Extended Bose–Hubbard model on the two-sublattice honeycomb lattice at filling 1

Each site of the infinite two-sublattice honeycomb lattice (every bond joins an A to a B) holds any number of bosons, n = b†b. An A site (1/2 of all) has 3 neighbours, and a B site has 3 neighbours.
H = −Σ_⟨ij⟩ K_ij + Σ_⟨ij⟩ n_i n_j + Σ u_i, with K_ij = b_i†b_j + h.c. and u = (5/2)n(n − 1), to which B sites add (3/2)n.
Bound e, the lowest energy per site at mean density ⟨n⟩ = 1.

Bounds and percentage ranges are rounded outwards (lower ends down, upper ends up). Gaps and other percentages come from the printed numbers.

Anderson's bound writes H as a sum of overlapping cluster Hamiltonians h, each at least its lowest level. A chemical potential handles the density: replacing u by v = u − 2n shifts e by −2. Each h conserves N = Σ n, so small N can be diagonalized (levels at or near the minimum are rounded down, to certified floors). For the tail of large N, h is bounded by a sum of one-site floors, since ±K_ij ≤ n_i + n_j, and n_i n_j ≥ 0.
A bond, from A to B, has h = −K₁₂ + n₁n₂ + (1/3)v₁ + (1/3)v₂. On |0, 2⟩, |1, 1⟩, |2, 0⟩ it is [4/3, −√2, 0; −√2, 1/6, −√2; 0, −√2, 1/3]. For N = 0…4 the lowest levels are 0, −1.447, −1.5717, −0.373, 2.151. For whole n the floor is (5/6)n² − 2.5n ≥ 2n − 6 on A and (5/6)n² − 2n ≥ 2n − 14/3 on B, so h ≥ 2N − 32/3, which is at least −0.6667 from N = 5 on. So e ≥ 2 + 3/2 × (−1.5717) ≥ −0.358.

For the star of bonds around an A site, let h be 0.58u − 2.19n at the centre, plus the mean of 0.27u − 1.2n − 1.26K + 1.29n n_centre over its 3 neighbours. For N = 0…6 the lowest levels are 0, −2.434, −3.081, −3.2946, −3.285, −3.091, −2.724, and none is below −2.196 from there to N = 14. For whole n the floor is 1.45n² − 4.9n ≥ 1.2n − 6.4 on the centre and 0.225n² − 0.91n ≥ 1.2n − 4.925 on each of 3 tips, so h ≥ 1.2N − 21.175, which is at least −3.175 from N = 15 on.
For the star of bonds around a B site, let h be 0.73u − 2.89n at the centre, plus the mean of 0.42u − 1.9n − 1.74K + 1.71n n_centre over its 3 neighbours. For N = 0…8 the lowest levels are 0, −2.375, −3.342, −3.914, −4.201, −4.2108, −3.962, −3.464, −2.718, and none is below −1.731 from there to N = 14. For whole n the floor is 1.825n² − 5.36n ≥ 1.4n − 6.22 on the centre and 0.35n² − (469/300)n ≥ 1.4n − 469/75 on each of 3 tips, so h ≥ 1.4N − 24.98, which is at least −3.98 from N = 15 on.
The stars add up to H with u replaced by u − 4.09n, so e ≥ 4.09 + 1/2 × (−3.2946) + 1/2 × (−4.2108) ≥ 0.337.

Trial states bound e from above. The best Gutzwiller product of one-site states that was found has probabilities P(0), P(1), … ≈ 0.117, 0.580, 0.274, 0.028, 0.001, <0.001, … with |⟨b⟩| = 0.99 on A, and 0.350, 0.525, 0.117, 0.008, <0.001, … with |⟨b⟩| = 0.83 on B. From its unrounded amplitudes, on-site energy 1.853, neighbours' interaction 1.429 and hopping −2.469 give e ≤ 0.813. Products of clusters of 2 sites, holding 1/3 of the bonds, give 0.743. Those of 4 sites, holding 1/2 of the bonds, give 0.705.

In the table, a cluster's bonds first have equal weights within a class, each with its share of its ends. Then each u, n, K_ij and n_i n_j gets its own weight. The chemical potential is optimized for every entry. Sectors up to the listed N are certified one by one, on symmetric states, which hold the lowest level by Perron–Frobenius. A double star is a bond and every bond that touches it. Gaps from the reweighted bounds to 0.705 are relative to T = 2.50, the size of the hopping energy in the cluster product.
clusters | sites | N ≤ | states in the largest sector | e ≥ (equal) | e ≥ (reweighted) | gap | seconds
bonds | 2 | 24 | 25 | −0.358 | −0.358 | 43% | 0.08
stars | 4, 4 | 16 | 204 | 0.309 | 0.343 | 14% | 0.9
double stars | 6 | 31 | 108528 | 0.368 | 0.430 | 11% | 200
hexagons | 6 | 18 | 5803 | 0.328 | 0.328 | 15% | 1

Once averaged over the lattice's symmetries, a state has the same ⟨n⟩, ⟨u⟩ and ⟨K⟩ throughout each class, and reweighting exploits that. The optimum of the equally weighted double stars has these uncertified averages:
part | averages | its best share of the class's u or K
α: 1 B site of degree 3 | ⟨n⟩ = 0.80, ⟨u⟩ = 1.97 | 0.90
β: 1 A site of degree 3 | ⟨n⟩ = 1.20, ⟨u⟩ = 1.83 | 0.76
γ: 2 B sites of degree 1 | ⟨n⟩ = 0.81, ⟨u⟩ = 1.81 | 0.10
δ: 2 A sites of degree 1 | ⟨n⟩ = 1.19, ⟨u⟩ = 1.52 | 0.24
1 bond α–β | ⟨K⟩ = 1.60 | 0.56
2 bonds β–γ | ⟨K⟩ = 1.82 | 0.13
2 bonds α–δ | ⟨K⟩ = 1.78 | 0.31
After reweighting, ⟨u⟩ = 1.89 to 1.90 on B sites, ⟨u⟩ = 1.72 on A sites and ⟨K⟩ = 1.75 on bonds. Leaving the weights of n, of u or of the bonds unoptimized gives 0.429, 0.388 or 0.383. With all weights free, also making equivalent sites agree on every P(n) up to n = 4 adds nothing visible. Thus 0.430 ≤ e ≤ 0.705, and the Gutzwiller bound is too high by 4.3% to 16% of T.

With the hopping scaled by s, using reweighted stars:
s | e ≥ | Gutzwiller e ≤ | its largest |⟨b⟩|
1/4 | 2.097 | 2.250 | 0
1/2 | 1.609 | 1.932 | 0.86
3/4 | 1.000 | 1.407 | 0.95
5/4 | −0.342 | 0.178 | 1.00
3/2 | −1.045 | −0.485 | 1.01
2 | −2.482 | −1.860 | 1.02
As e is concave in s, the true hopping energy at s = 1 is at least (−2.482 − 0.705)/1 = −3.187 and at most (0.705 − 2.097)/0.75 = −1.856.